Ising network of six spins with a uniform cavity mode

With Pauli matrices X, Y, Z, and no cut-off on the quanta, whose energy is the unit,
H = h + a†a + gV(a + a†), g = 0.2,
h = 0.5(X₁ + X₂ + X₃ + X₄ + X₅ + X₆) + Z₁Z₂ + Z₁Z₄ + Z₂Z₃ + Z₂Z₅ + Z₂Z₆ + Z₃Z₄ + Z₃Z₆ + Z₄Z₅,
V = Z₁ + Z₂ + Z₃ + Z₄ + Z₅ + Z₆.
Enclose the lowest energy E.

Bounds are rounded outwards (lower ones down, upper ones up). Gaps come from the printed numbers.

h has the lowest level −6.7968. With |A|² = A†A, dropping |a + gV|² leaves h − 0.04V² ≥ −6.888, where
V² = 6 + 2(Z₁Z₂ + Z₁Z₃ + Z₁Z₄ + Z₁Z₅ + Z₁Z₆ + Z₂Z₃ + Z₂Z₄ + Z₂Z₅ + Z₂Z₆ + Z₃Z₄ + Z₃Z₅ + Z₃Z₆ + Z₄Z₅ + Z₄Z₆ + Z₅Z₆).
The bound ignores the commutators
C = [h, V] = −i(Y₁ + Y₂ + Y₃ + Y₄ + Y₅ + Y₆),
D = [V, C] = −2(X₁ + X₂ + X₃ + X₄ + X₅ + X₆),
C†C = 6 + 2(Y₁Y₂ + Y₁Y₃ + Y₁Y₄ + Y₁Y₅ + Y₁Y₆ + Y₂Y₃ + Y₂Y₄ + Y₂Y₅ + Y₂Y₆ + Y₃Y₄ + Y₃Y₅ + Y₃Y₆ + Y₄Y₅ + Y₄Y₆ + Y₅Y₆).

Eigenstates have ⟨[H, Va]⟩ = ⟨(C − V)a − gV²⟩ = 0. Adding cg times this and its adjoint turns the square into |a + g(1 − c)V − gcC|², and leaves h − g²[(1 + c²)V² − c(1 − c)D + c²C†C]. Its lowest level, a lower bound on E for any c, is at least −6.881 at c = 0.05, −6.876 at 0.1, −6.874 at 0.15, −6.875 at 0.2 and −6.878 at 0.25 (near the best of eleven values tried, 20 ms in all). For c = 0.15 the operator is
h − 0.0409V² + 0.0051D − 0.0009C†C = −0.2508 + 0.4898(X₁ + X₂ + X₃ + X₄ + X₅ + X₆) − 0.0018(Y₁Y₂ + Y₁Y₃ + Y₁Y₄ + Y₁Y₅ + Y₁Y₆ + Y₂Y₃ + Y₂Y₄ + Y₂Y₅ + Y₂Y₆ + Y₃Y₄ + Y₃Y₅ + Y₃Y₆ + Y₄Y₅ + Y₄Y₆ + Y₅Y₆) + 0.9182(Z₁Z₂ + Z₁Z₄ + Z₂Z₃ + Z₂Z₅ + Z₂Z₆ + Z₃Z₄ + Z₃Z₆ + Z₄Z₅) − 0.0818(Z₁Z₃ + Z₁Z₅ + Z₁Z₆ + Z₂Z₄ + Z₃Z₅ + Z₄Z₆ + Z₅Z₆).

The adiabatic bound works with the coordinate q = (a + a†)/2 instead. The zero-point energy of an oscillator of frequency κ gives a†a ≥ (1 − κ²)q² − (1 − κ)/2, and what is left can be minimized at each q. The lowest level of h + 0.4qV is concave in q, so it lies above its chords, and its slope is at most 2.4 in size. At q = 0, ±0.2, …, ±1.4 it is at least −6.797, −6.876, −6.971, −7.076, −7.191, −7.314, −7.443, −7.577. With κ = 0.65 the worst piece is −6.761 − 0.525q + 0.5775q² − 0.175, at q ≈ 0.455, so E ≥ −7.056. A finer and wider grid gives −7.045 at κ = 0.75, and a coherent state at q = 0.25 gives E ≤ −6.835.

Ritz gives −6.8540 with 1 quantum, −6.85956 with 2 and −6.8599197 with 4. From below, E ≥ x if every 64×64 pivot Fₙ = h + n − x − (n + 1)g²VFₙ₊₁⁻¹V is positive, where a completed square shows Fₙ ≥ n/2 for large n. With that and Ritz at 17 quanta, E is in [−6.8599204, −6.8599203] (0.1 s). Relative to the shift from h's level (≈ 0.0631) the gaps are 45% (square), 22% (commutator) and 293% (adiabatic).

uncertified means | h | V² | D | C†C
lowest level at c = 0 | −6.79 | 2.41 | 4.42 | 6.62
at c = 0.15 | −6.79 | 2.42 | 4.37 | 6.62
Ritz state, with ⟨a†a⟩ ≈ 0.059 | −6.78 | 2.42 | 4.31 | 6.67

As g varies, with the lower bounds on the left:
g | square | commutator (c) | adiabatic (κ) | E | coherent state
0.05 | −6.803 | −6.802 (0.15) | −6.844 (0.95) | [−6.801, −6.800] | −6.796
0.1 | −6.819 | −6.815 (0.15) | −6.902 (0.88) | [−6.812, −6.811] | −6.802
0.15 | −6.847 | −6.839 (0.15) | −6.968 (0.82) | [−6.831, −6.830] | −6.815
0.2 | −6.888 | −6.874 (0.15) | −7.045 (0.75) | [−6.860, −6.859] | −6.835
0.3 | −7.017 | −6.987 (0.15) | −7.229 (0.55) | [−6.958, −6.957] | −6.915
0.4 | −7.225 | −7.176 (0.15) | −7.478 (0.35) | [−7.132, −7.131] | −7.086